Ising model on the breathing pyrochlore lattice, with J₁, J₂, J₃, J₄′, J₅ and J₆

The infinite breathing pyrochlore lattice has sites (0,0,0), (2,2,0), (2,0,2), (0,2,2), repeated with periods (5,5,0), (5,0,5) and (0,5,5), with metric R² = x² + y² + z². Each site has a spin σ = ±1, and H = Σ J σᵢσⱼ, counting each pair once, with couplings labelled by symmetry class.

class | R² | example | pairs per site
1 | 8 | (0,0,0) to (2,2,0) | 3/2
2 | 18 | (−3,−3,0) to (0,0,0) | 3/2
3 | 38 | (0,0,0) to (5,−3,2) | 6
4′ | 50 | (0,0,0) to (5,5,0) | 3
5 | 58 | (7,−3,0) to (0,0,0) | 3
6 | 68 | (0,0,0) to (−8,2,0) | 3

Bound the ground-state energy per site, E₀, for (J₁, J₂, J₃, J₄′, J₅, J₆) = (10, 5, 1, 1, −1, −1) and (10, 3, −3, −3, 1, −2).

With spatial averages C = ⟨σᵢσⱼ⟩, the energy per site is E = (3/2)J₁C₁ + (3/2)J₂C₂ + 6J₃C₃ + 3J₄′C₄′ + 3J₅C₅ + 3J₆C₆. An inequality that holds in every state of a small cluster can be averaged over all the cluster's symmetry images. That makes it a linear constraint on these moments in any configuration, periodic or not. Below, a, b, c, … are the values on a cluster's sites, in order, and brackets give the classes of their pairs. Each step adds a constraint that the last optimum violates, and minimizes E again. The steps were picked from a wider search, with the final certificate known.

For (10, 5, 1, 1, −1, −1), E = 15C₁ + (15/2)C₂ + 6C₃ + 3C₄′ − 3C₅ − 3C₆. Term by term, E ≥ −75/2 at the moments (C₁, C₂, C₃, C₄′, C₅, C₆) = (−1, −1, −1, −1, 1, 1).
On the equilateral triangle a (0,0,0), b (2,2,0), c (2,0,2) [all pairs in class 1], ⟨(a+b+c)²⟩ = 3 + 6C₁ ≥ 1, as the sum is odd, so L₁ = 1 + 3C₁ ≥ 0. It was −2 at the last optimum; now linear programming gives E ≥ −55/2 at (−1/3, −1, −1, −1, 1, 1).
On the triangle a (7,−3,0), b (0,0,0), c (5,5,0) [bc in class 4′; ab in 5; ac in 6], (b+c−a)² ≥ 1 gives L₂ = 1 + C₄′ − C₅ − C₆ ≥ 0. It was −2; now E ≥ −43/2 at (−1/3, −1, −1, −1, 1, −1).
On (−3,0,−3), (−3,−3,0), (0,0,0) [all pairs in class 2], (a+b+c)² ≥ 1 gives L₃ = 1 + 3C₂ ≥ 0. It was −2; now E ≥ −33/2 at (−1/3, −1/3, −1, −1, 1, −1).
On (−5,2,−3), (0,0,0), (−3,5,2) [all pairs in class 3], (a+b+c)² ≥ 1 gives L₄ = 1 + 3C₃ ≥ 0. It was −2; now E ≥ −25/2 at (−1/3, −1/3, −1/3, −1, 1, −1).
On (0,−3,−3), (7,−3,0), (0,0,0) [ac in 2; ab, bc in 5], (a−b+c)² ≥ 1 gives L₅ = 1 + C₂ − 2C₅ ≥ 0. It was −4/3, but (−1/3, −1/3, −1/3, −1, 1/3, −1/3) still reaches −25/2.
On a (0,−3,−3), b (−3,0,−3), c (−3,−3,0), d (0,0,0), e (2,2,0), f (2,0,2), g (0,2,2) [de, df, dg, ef, eg, fg in 1; ab, ac, ad, bc, bd, cd in 2; ae, af, be, bg, cf, cg in 3; ag, bf, ce in 4′], ⟨(a+b+c+d+e+f+g)²⟩ = 7 + 12C₁ + 12C₂ + 12C₃ + 6C₄′ ≥ 1, so L₆ = 1 + 2C₁ + 2C₂ + 2C₃ + C₄′ ≥ 0. It was −2; now E ≥ −21/2 at (−1/3, −1/3, −1/3, 1, 1/3, 1).
On (0,0,0), (−8,2,0), (0,2,2) [ac in 1; ab, bc in 6], (a−b+c)² ≥ 1 gives L₇ = 1 + C₁ − 2C₆ ≥ 0. It was −4/3; now E ≥ −17/2 at (−1/3, −1/3, −1/3, 1, 1/3, 1/3).
The certificate is E + 17/2 = (5/2)L₁ + (3/2)L₅ + 3L₆ + (3/2)L₇, in which no term is negative. From above, a search of periodic cells suggests σ = −1 only at (0,−3,−3), (2,5,−3), (0,0,0), (−8,2,0), (5,5,0), (−3,7,0), (−8,0,2), (0,2,2), with periods (5,0,5), (5,10,−5), (−5,10,5) (16-site cell). Per cell 16 of 24, 16 of 24, 48 of 96, 16 of 48, 16 of 48 and 16 of 48 pairs are antiparallel, and the moments are (−1/3, −1/3, 0, 1/3, 1/3, 1/3), so E₀ = −17/2.
Relative to the ordering energy (a uniformly random configuration’s energy minus this one’s), 17/2, the gap went 341%, 224%, 153%, 94%, 47%, 47%, 24%, 0, and dropping one constraint reopens it to 59% (L₁), 24% (L₅), 47% (L₆) or 24% (L₇). The simpler choice of σ = −1 only where 2x + y ≡ 0, 6, 7, 9 mod 10 (8-site cell) has moments (−1/3, −1/3, 1/3, −1/3, −1/3, −1/3), so the certificate's nonzero terms are L₅ = 4/3 and L₇ = 4/3, and it lies (3/2)·(4/3) + (3/2)·(4/3) = 4 above the lower bound.

For (10, 3, −3, −3, 1, −2), E = 15C₁ + (9/2)C₂ − 18C₃ − 9C₄′ + 3C₅ − 6C₆. With L₁ to L₇, E ≥ −77/2 at (−1/3, −1/3, 1, 1, −1, 1/3).
On (−3,−3,0), (0,0,0), (−8,0,2) [ab in 2; ac in 3; bc in 6], (a+b−c)² ≥ 1 gives L₈ = 1 + C₂ − C₃ − C₆ ≥ 0. It was −2/3; now E ≥ −71/2 at (−1/3, 1/3, 1, 1, −1, 1/3).
On a (0,−3,−3), b (7,0,−3), c (2,5,−3), d (0,0,0), e (2,2,0) [de in 1; ad, ce in 2; ae, be, cd in 3; bc in 4′; ab, bd in 5; ac in 6], ⟨(a+b−c+d−e)²⟩ = 5 − 2C₁ + 4C₂ − 6C₃ − 2C₄′ + 4C₅ − 2C₆ ≥ 1, so L₉ = 2 − C₁ + 2C₂ − 3C₃ − C₄′ + 2C₅ − C₆ ≥ 0. It was −10/3; now E ≥ −61/2 at (−1/3, 1/3, 1, 1, 2/3, 1/3).
On the sites of L₆, ⟨(d+e+f+g−a−b−c)²⟩ = 7 + 12C₁ − 12C₃ − 6C₄′ ≥ 1, so L₁₀ = 1 + 2C₁ − 2C₃ − C₄′ ≥ 0. It was −8/3; now E ≥ −27/2 at (−1/3, −1/3, −1/3, 1, −2/3, 1/3).
On the sites of L₅, (a+b+c)² ≥ 1 gives L₁₁ = 1 + C₂ + 2C₅ ≥ 0. It was −2/3; now E ≥ −241/18 at (−5/27, −1/3, −5/27, 1, −1/3, 11/27).
On a (−3,−3,0), b (0,0,0), c (−8,2,0), d (−8,0,2), e (0,2,2) [be, cd in 1; ab in 2; ad, ae in 3; ac in a further class 4, with R² = 50; bc, bd, ce, de in 6], ⟨(a+b−c−d+e)²⟩ = 5 + 4C₁ + 2C₂ − 8C₆ − 2C₄ ≥ 1, so 2 + 2C₁ + C₂ − 4C₆ − C₄ ≥ 0. On a (7,0,−3), b (7,−3,0), c (0,0,0), d (5,5,0), e (5,0,5) [ab in 2; ad, be in 3; de in 4; cd, ce in 4′; ac, bc in 5; ae, bd in 6], ⟨(a+b+c−d−e)²⟩ = 5 + 2C₂ − 4C₃ − 4C₄′ + 4C₅ − 4C₆ + 2C₄ ≥ 1, so 2 + C₂ − 2C₃ − 2C₄′ + 2C₅ − 2C₆ + C₄ ≥ 0. Adding these two cancels C₄ and leaves 4 + 2C₁ + 2C₂ − 2C₃ − 2C₄′ + 2C₅ − 6C₆ ≥ 0, or L₁₂ = 2 + C₁ + C₂ − C₃ − C₄′ + C₅ − 3C₆ ≥ 0. It was −8/9; now E ≥ −25/2 at (−1/3, −1/3, 1/3, −1/3, −1/3, 1/3).
The certificate is E + 25/2 = (1/2)L₃ + L₇ + L₉ + 7L₁₀ + L₁₂. Take σ = −1 only where 2x + z ≡ 0, 1 mod 4 (16-site cell). Per cell 16 of 24, 16 of 24, 32 of 96, 32 of 48, 32 of 48 and 16 of 48 pairs are antiparallel, which matches the optimum, so E₀ = −25/2.
Relative to the ordering energy, 25/2, the gap went 208%, 184%, 144%, 8.0%, 7.1%, 0, and dropping one constraint reopens it to 1.1% (L₃), 13% (L₉), 140% (L₁₀) or 7.1% (L₁₂). Dropping just L₇ costs nothing. For general couplings the multipliers are (J₁ + 4J₂ + 2J₃ + 2J₄′ − 4J₅ + J₆)/8 on L₃, (J₁ − 8J₃ + 12J₄′ − 2J₆)/2 on L₇, (6J₄′ − J₁ − 10J₃ − J₆)/4 on L₉, (J₁ − 2J₃ + J₆)/2 on L₁₀, (3J₁ + 6J₃ + 6J₄′ + 12J₅ + 3J₆)/8 on L₁₁ and (14J₃ − J₁ − 18J₄′ − J₆)/4 on L₁₂. Varying J₃ alone, the proof holds for −3 ≤ J₃ ≤ −11/4.

The searches whose results were kept took 0.1 s, with candidate clusters and inequalities already listed.